Closed-form bounds for a C₂₃H₁₅ radical with five hexagons in the Hubbard model

The molecule is C₂₃H₁₅, with the SMILES [CH2]c1cccc(-c2cc3cccc4ccc5cccc2c5c43)c1. Its 23 carbons, numbered in that order, have one π orbital each, and the 27 bonds are 1–2–…–22, 2–23, 6–23, 7–20, 9–22, 13–22 and 16–21. The Hamiltonian is H = −t Σ hᵢⱼ + U Σ nᵢ↑nᵢ↓, where hᵢⱼ = Σσ (c†ᵢσ cⱼσ + h.c.) hops along a bond. Here t = 1 and U = 6, so energies are in units of t.

We bracket E₀, the lowest energy of this finite lattice model with 23 π electrons, from the bond graph and its spectrum. Working figures are rounded, while bounds come from interval arithmetic.

Bounds are rounded outwards (lower ones down, upper ones up), and working figures to the nearest. Gaps and percentages come from the printed bounds, and a percentage after “at least” is rounded down.

The graph is bipartite, with the 12 atoms 1, 3, 5, 7, 9, 11, 13, 15, 17, 19, 21 and 23 on one sublattice and 11 on the other, so by Lieb's theorem the ground state has spin 1/2. Its adjacency matrix A has one zero eigenvalue, and the others are ±x, where y = x² solves y¹¹ − 27y¹⁰ + 311y⁹ − … − 252 = 0. So x = 2.57060, 2.21661, 1.99636, 1.83334, 1.41421, 1.32021, 1.22367, 1.13554, 0.89696, 0.79195 and 0.41305. Dropping the repulsion gives E₀ ≥ −2Σx ≥ −31.625.

At half filling the repulsion equals 3Σ(nᵢ − 1)². Give each atom all of its repulsion and half of each hop. Its d neighbours act as one orbital with hopping √d/2, so that star's lowest energy is 1.5 − √(2.25 + d). With one of degree 1, 13 of degree 2 and nine of degree 3, E₀ ≥ −0.3028 − 13×0.5616 − 9×0.7913 = −14.7253.

Langer and Mattis's bound splits H − 34.5 by spin, into two copies of Tσ + 1.5Σsᵢ(nᵢσ − ½), where Tσ is one spin's hopping and sᵢ = 2nᵢ,−σ − 1 = ±1 is conserved. With s the diagonal matrix of those signs, each is at least −½tr√(A² + 2.25 − 1.5(As + sA)). Changing sign on one sublattice reverses only the last term, so by concavity it can be dropped:
E₀ ≥ 34.5 − tr√(A² + 2.25) ≈ 34.5 − 2(2.9762 + 2.6764 + 2.4971 + 2.3688 + 2.0616 + 1.9982 + 1.9358 + 1.8813 + 1.7477 + 1.6962 + 1.5558) − 1.5 = −13.7902, and the certified bound is E₀ ≥ −13.791.

For upper bounds, let the two spins fill the negative levels of −A with opposite staggered potentials ±Δ. At Δ = 2.6, with ω = √(x² + Δ²), each eigenvalue ±x contributes −x²/ω to the hopping energy and Δ/ω to the total staggered moment.

x | eigenvalues | ω | x²/ω | Δ/ω
2.57060 | 2 | 3.656 | 1.807 | 0.711
2.21661 | 2 | 3.417 | 1.438 | 0.761
1.99636 | 2 | 3.278 | 1.216 | 0.793
1.83334 | 2 | 3.181 | 1.057 | 0.817
1.41421 | 2 | 2.960 | 0.676 | 0.878
1.32021 | 2 | 2.916 | 0.598 | 0.892
1.22367 | 2 | 2.874 | 0.521 | 0.905
1.13554 | 2 | 2.837 | 0.455 | 0.916
0.89696 | 2 | 2.750 | 0.293 | 0.945
0.79195 | 2 | 2.718 | 0.231 | 0.957
0.41305 | 2 | 2.633 | 0.065 | 0.987
0.00000 | 1 | 2.600 | 0.000 | 1.000

The hopping energy is −16.714, and the moment per atom is m = 0.8750. Each atom's double occupancy is (1 − mᵢ²)/4, and uneven moments only lower the total, so this spin-density wave's repulsion is at most 34.5(1 − m²) ≈ 8.086, and E₀ ≤ −8.628. A self-consistent unrestricted determinant reaches −8.653, with |n↑ − n↓| = 0.95 (1), 0.89 (3, 4, 5, 8, 10, 11, 12, 14, 15, 17, 18, 19, 23), 0.85 (7, 22) and 0.84 (2, 6, 9, 13, 16, 20, 21) on the atoms in brackets.

A product of singlets puts the six-electron ground state on the hexagons {2, 3, 4, 5, 6, 23}, {9, 10, 11, 12, 13, 22} and {16, 17, 18, 19, 20, 21} (at most −2.6485 each) and the two-electron one on 7–8 and 14–15 (3 − √13 = −0.6056 each), and leaves one electron on atom 1. The other seven bonds average to zero, so E₀ ≤ −9.156.

With the product of singlets, −13.791 ≤ E₀ ≤ −9.156, a gap of 51% of that state's binding energy from separate atoms. A matrix-product state of bond dimension 200 reaches −10.844, so at least 36% of that gap is on the upper side. Redoing the closed-form constructions at other U gives:

U | E₀ ≥ | ≤ spin-density wave | ≤ product of singlets | gap to the best of these
0.5 | −29.028 | −28.755 | −25.356 | 0.95%
1 | −26.724 | −25.893 | −22.926 | 3.2%
2 | −22.872 | −20.252 | −18.700 | 13%
4 | −17.388 | −12.353 | −12.662 | 37%
8 | −11.315 | −6.587 | −7.088 | 60%
16 | −6.386 | −3.353 | −3.673 | 74%